Spectral gap of a quantum graph with eight vertices and 15 wires

The wires are BD, BE, CE, CG, DF, DG, EG, EH, FG, GH of length 1; AB, AC, AH, BC, FH of length 2. The Hamiltonian is −d²/dx², with ψ continuous and outgoing slopes that add up to zero at each vertex, so λ₁ = 0. Bound the gap λ₂. Which wire's length matters most?

Bounds are rounded outwards (lower ones down, upper ones up). Percentages and ratios come from the printed bounds.

No single cut disconnects the graph, so rearrangement compares it with a ring of the same length 20: λ₂ ≥ π²/100 ≥ 0.0986.

From above, take ψ linear on each wire, with A = 11, B = 2, C = 2, D = −5, E = −1, F = −8, G = −4, H = −2.

wire | ℓ | ∫ψ′² | ∫ψ | ∫ψ²
AB | 2 | 81/2 | 13 | 98
AC | 2 | 81/2 | 13 | 98
AH | 2 | 169/2 | 9 | 206/3
BC | 2 | 0 | 4 | 8
BD | 1 | 49 | −3/2 | 19/3
BE | 1 | 9 | 1/2 | 1
CE | 1 | 9 | 1/2 | 1
CG | 1 | 36 | −1 | 4
DF | 1 | 9 | −13/2 | 43
DG | 1 | 1 | −9/2 | 61/3
EG | 1 | 9 | −5/2 | 7
EH | 1 | 1 | −3/2 | 7/3
FG | 1 | 16 | −6 | 112/3
FH | 2 | 18 | −10 | 56
GH | 1 | 4 | −3 | 28/3
all | 20 | 653/2 | 7/2 | 1381/3

With its mean removed, λ₂ ≤ (653/2)/(1381/3 − (7/2)²/20) = 78360/110333 ≤ 0.7103.

On all such functions, ∫ψ′² − 0.69∫ψ² has the diagonal (0.12, 1.62, 1.62, 2.31, 3.08, 1.58, 3.85, 1.62) and the off-diagonals −1.115 for ℓ = 1 and −0.73 for ℓ = 2. Of its pivots 0.120, −2.82, 6.66, 2.12, 3.38, 0.993, 0.877, 0.916, one is negative, so these functions' gap exceeds 0.69. The rest of a general ψ vanishes at the vertices, adds its energy without a cross term, and costs at least π²/4. By Cauchy–Schwarz, 1/λ₂ ≤ 1/0.69 + 4/π², so λ₂ ≥ 0.5392. Dividing the wires into equal elements, the same two arguments give:

length | nodes | lower | upper | width/upper | time
1 | 13 | 0.599 | 0.638 | 6.1% | 2 ms
1/2 | 33 | 0.6049 | 0.6144 | 1.5% | 3 ms
1/4 | 73 | 0.6062 | 0.6086 | 0.39% | 6 ms
1/8 | 153 | 0.60653 | 0.60712 | 0.097% | 20 ms

On a wire of length ℓ, a solution of energy k² is fixed by its end values, which allows an exact count. The number of levels below k² is Σ⌊kℓ/π⌋ plus the number of negative Gaussian pivots of the vertex matrix with diagonal Σ cot kℓ and off-diagonals −1/sin kℓ.

Here every kℓ is below π, so only the pivots count.

k | pivots, A to H | count
0.77886 | 0.039, −23.4, 6.50, 2.73, 4.13, 1.30, 0.871, 0.0014 | 1
0.77887 | 0.039, −23.5, 6.50, 2.73, 4.13, 1.30, 0.870, −0.00016 | 2

The count alone gives 0.606622 ≤ λ₂ ≤ 0.606639, and its lower bound is 6.2 times the first one.

Shortening a wire cannot lower λ₂. Here each in turn loses a length of 1/2.

wire | trial ψ at its vertices | new λ₂ ≥ | new λ₂ ≤ | change of midpoint
AH | 11, −2 | 0.66973 | 0.66974 | +10%
AB | 11, 2 | 0.65984 | 0.65985 | +8.8%
AC | 11, 2 | 0.66033 | 0.66034 | +8.9%
BD | 2, −5 | 0.65111 | 0.65112 | +7.3%
CG | 2, −4 | 0.64758 | 0.64759 | +6.8%
FH | −8, −2 | 0.63910 | 0.63911 | +5.4%
FG | −8, −4 | 0.64001 | 0.64002 | +5.5%
BE | 2, −1 | 0.61415 | 0.61416 | +1.2%
CE | 2, −1 | 0.61700 | 0.61701 | +1.7%
DF | −5, −8 | 0.63835 | 0.63836 | +5.2%
EG | −1, −4 | 0.62148 | 0.62149 | +2.4%
GH | −4, −2 | 0.61646 | 0.61647 | +1.6%
DG | −5, −4 | 0.61916 | 0.61917 | +2.1%
EH | −1, −2 | 0.61059 | 0.61060 | +0.65%
BC | 2, 2 | 0.60864 | 0.60865 | +0.33%

Among these, the largest rise is 10%, for AH.